Cutting a Möbius ladder with 7 rungs into fragments: lower bounds in the attractive Hubbard model

The 14 sites have one orbital each, and the 21 bonds are 1–2–…–14, 1–8, 1–14, 2–9, 3–10, 4–11, 5–12, 6–13 and 7–14. The Hamiltonian is H = −Σ tᵢⱼhᵢⱼ + U Σ nᵢ↑nᵢ↓, where hᵢⱼ = Σσ (c†ᵢσ cⱼσ + h.c.) hops along a bond. The hopping tᵢⱼ is 0.5 on 1–2, 1–14, 2–3, 3–4, 4–5, 5–6, 6–7, 7–8, 8–9, 9–10, 10–11, 11–12, 12–13 and 13–14, and 1 on the other bonds, with U = −4.

We bound E₀, the lowest energy of this finite lattice model with 13 electrons, using interacting pieces of at most six sites.

Bounds are rounded outwards (lower ones down, upper ones up). Gaps and percentages come from the printed numbers.

From above, the best determinant found gives −29.406 and a matrix-product state of bond dimension 200 gives E₀ ≤ −31.070, with a hopping energy of −10.6. For a lower bound, put xᵢ = nᵢ − 1 and qᵢ = xᵢ²/2. Since Σxᵢ = −1, the on-site terms equal −4Σqᵢ + 2, and any multiple μ(Σxᵢ + 1) can be subtracted. If H is cut into pieces, E₀ is at least the sum of their lowest eigenvalues, each taken over all electron numbers N and spins S (Anderson's bound).

Start with the stars (a site and its neighbours). Each term is shared equally among those of the 14 pieces that contain it. Here μ = 0, which leaves a constant of 2. Like pieces share a row.

piece | how many | N, S | energy ≥
−(1/4)(h₁₂ + h₂₃) − (1/2)h₂₉ − (q₁ + q₂ + q₃ + q₉) | 14 | tie, 2 to 6 electrons | −2.7431

So E₀ ≥ 2 − 14×2.7431 = −36.4034. The pieces' ground states disagree: ⟨q₁⟩ is 0.344 in {1, 2, 8, 14} but 0.472 in {1, 7, 13, 14} (the symmetry-averaged trial state has 0.401). Moving a little of a term to the piece where it contributes the higher energy raises the sum.

The next table tunes the shares, then adds a free-electron piece that spans the whole graph (its minimum is −Σ|one-electron levels|), and then lets overlapping pieces trade terms Sᵢ·Sⱼ, xᵢxⱼ and longer hops that cancel in the sum. Each entry has its own tuned μ.

pieces | how many | sites in each | equal | tuned | free piece | trades | gap/hopping energy | seconds
bonds | 21 | 2 | −42.79 | −42.07 | −37.34 | −37.34 | 59% | 0.3
stars | 14 | 4 | −36.41 | −33.83 | −33.83 | −33.82 | 26% | 0.4
connected triples | 42 | 3 | −38.36 | −36.06 | −35.38 | −35.34 | 40% | 0.5
squares | 7 | 4 | −33.22 | −33.22 | −33.22 | −33.22 | 20% | 0.3
connected sets of four | 77 | 4 | −37.79 | −33.22 | −33.22 | −33.06 | 19% | 2.3
fused squares (joined in pairs where they share a bond) | 7 | 6 | −32.59 | −32.29 | −32.29 | −32.26 | 11% | 5.7
bonds with all their neighbours | 21 | 6 | −33.76 | −32.29 | −32.29 | −32.26 | 11% | 15

For the fused squares, the three steps remove 20%, 0% and 2% of the equal shares' gap.

Here is a whole certificate on the fused squares, with the shares from the column “tuned” rounded. Here μ = −0.15, which leaves a constant of 2.15. Copies are images under the symmetries of H. A piece's slack is its mean in the symmetry-averaged trial state less its bound.

piece | copies | N, S | energy ≥ | slack
−0.25(h₁₂ + h₂₃ + h₈₉ + h₉,₁₀) − 0.15(h₁₈ + h₃,₁₀) − 0.7h₂₉ − 0.48(q₁ + q₃ + q₈ + q₁₀) − 3.04(q₂ + q₉) + 0.03(x₁ + x₃ + x₈ + x₁₀) + 0.09(x₂ + x₉) | 7 | 4, 0 | −4.922 | 0.176

So E₀ ≥ 2.15 − 7×4.922 = −32.304. The best entry in the table of all the cuts gives −32.26 ≤ E₀ ≤ −31.070.